The dipole moment μ_z of carbon monosulfide from density matrices under an energy cap

Carbon monosulfide, CS, has a bond of 1.53 Å, with z pointing from C to S. Ĥ is the Coulomb Hamiltonian of 10 electrons (12 more are frozen) in 8 orbitals: 5σ² 6σ² 7σ² 2π⁴ of Hartree–Fock (RHF) in cc-pVTZ, and the 3 virtual combinations closest to the STO-3G space. Its rounded integrals define a finite-basis problem, not the continuum one. Energies are in mEh, with totals counted from E(RHF) = −435.353 Eh. The Fock levels are 5σ −1102 (59% on S), 6σ −691 (67% on S), 7σ −469 (78% on C), 2π −463 (72% on S), 3π 158 (72% on C) and 8σ 597 (52% on S). Percentages are uncertified weights of orbitals on atoms and, below, of vectors in excitations i → a of the RHF determinant (only the largest are listed).

ψ is the lowest of 328 ¹A₁ states (in C₂v), and A is the dipole moment μ_z, Σqz over all charges q, about the centre of nuclear charge (in D). Operators are projected on these states. Enclose ⟨A⟩ in ψ by semidefinite programs over the 352 elements of the one- and two-electron density matrices, given the electron number N, the spin S and an upper bound U on the energy. Bounds are rounded outwards. Widths are taken from the printed bounds; other table entries, intermediate steps and diagnostics use unrounded values.

The one-electron matrix of A has the rounded eigenvalues −4.72, −1.74 (×2), −0.1, 3.65, 5.18 (×2), 7.69, and the frozen electrons add −9.35. Filling the unrounded ones from either end with 5 pairs gives A₋ = −18.7 ≤ A ≤ A₊ = 33.9. Shell by shell, RHF gives −9.355 (frozen electrons) + 2×1.028 (5σ) − 2×0.680 (6σ) + 2×4.801 (7σ) + 4×0.161 (2π) ≈ 1.59. Every state has ⟨O†O⟩ ≥ 0 for O ~ aa (D), a†a† (Q) and a†a (G), and ⟨O†O + OO†⟩ ≥ 0 for aaa (T1) and a†aa (T2). For O ~ a†a that keep its spin and spatial symmetry, the eigenstate ψ also obeys 8 Brillouin equations ⟨[Ĥ, O]⟩ = 0 (B) and, being the lowest, stability, ⟨[O†, [Ĥ, O]]⟩ ≥ 0 (St). So ⟨A⟩ lies between the extremes of A over all density matrices that pass these tests and have ⟨Ĥ⟩ ≤ U; no gap is needed. With U = −97.85, from full CI, verified dual solutions give these intervals, whose widths are in units of 0.545, the distance from RHF's 1.585 to the uncertified true 2.130:
conditions | largest block | seconds | energy ≥ | ⟨A⟩ | width
D and occupations ≤ 2 | 16 | 0.38 | −4672 | [−18.7, 27.7] | 85
DQ | 16 | 0.48 | −547 | [−3.8, 12.5] | 30
DQG | 24 | 1.3 | −107.1 | [0.8, 3.6] | 5.1
DQG + B | 24 | 1.2 | −107.1 | [1.71, 2.63] | 1.7
DQG + T1 + T2 | 160 | 30 | −98.38 | [1.81, 2.47] | 1.2
DQG + T1 + T2 + B | 160 | 31 | −98.38 | [2.03, 2.25] | 0.40

B removes 67% of the DQG width. It cannot raise the energy bound, since the relaxed set is closed under orbital rotations. T1 and T2 take the distance from that bound to U from 9.25 to 0.53, for which a square-root law predicts a width of 2.8×√(0.53/9.25) ≈ 0.7; it is 0.66. Keeping occupations between 0 and 2, DQG + B gives [1.6, 2.7] without D, [1.1, 3.4] without Q and [−1.2, 9.8] without G.

On states of this N and S, with the squares O†O sorted by O's spin, the DQG certificates read, with rounded multipliers, A − 0.8 ⪰ 0.0733(U − Ĥ) + squares, whose mean in ψ includes 61% from singlet G, 13% from singlet Q and 12% from triplet G; and 3.6 − A ⪰ 0.0728(U − Ĥ) + squares, whose mean in ψ includes 72% from singlet G, 12% from singlet Q and 7.4% from triplet G. DQG's extreme one-electron density matrices (uncertified) differ most in:
element | of A | at the minimum | in ψ | at the maximum
2π–3π | 3.09 | −0.031 | 0.048 | 0.129
7σ–8σ | 2.61 | −0.086 | −0.047 | −0.008
2π (one orbital) | 0.16 | 1.948 | 1.948 | 1.922
5σ–8σ | 0.63 | −0.006 | −0.016 | −0.030
The minimum has |⟨[Ĥ, O]⟩| = 160 for the rotation of 2π into 3π, and a violated doublet T2 condition, led by a†(2π) a(2π) a(3π). The maximum has |⟨[Ĥ, O]⟩| = 170 for the rotation of 2π into 3π, and a violated doublet T2 condition, led by a†(2π) a(2π) a(3π).

Looser caps give these intervals, beside the extremes over genuine states under the same cap:
cap U | all ¹A₁ states (uncertified) | DQG | DQG + B | DQG + B + St
none | – | [−18.7, 33.9] | [−15.0, 32.3] | [−5.7, 16.2]
0 (RHF) | [−2.3, 6.5] | [−2.5, 6.8] | [0.2, 4.1] | [0.2, 4.1]
−89.4 (CISD) | [0.8, 3.4] | [0.3, 4.1] | [1.5, 2.9] | [1.5, 2.9]
−97.85 (full CI) | [2.101, 2.160] | [0.8, 3.6] | [1.71, 2.63] | [1.71, 2.63]

Under the RHF and CISD caps, DQG + B gives a narrower interval than perfect knowledge of which density matrices belong to states would. With no cap, B and St leave 42% of DQG's interval, and B alone 90%. The RHF value, 1.585, is first excluded by DQG + B, and DQG + T1 + T2 + B proves that correlation in this space raises ⟨A⟩ by 0.44 to 0.67 D. ⟨A⟩ is positive, as DQG is the first to prove, so that the C end is the negative one.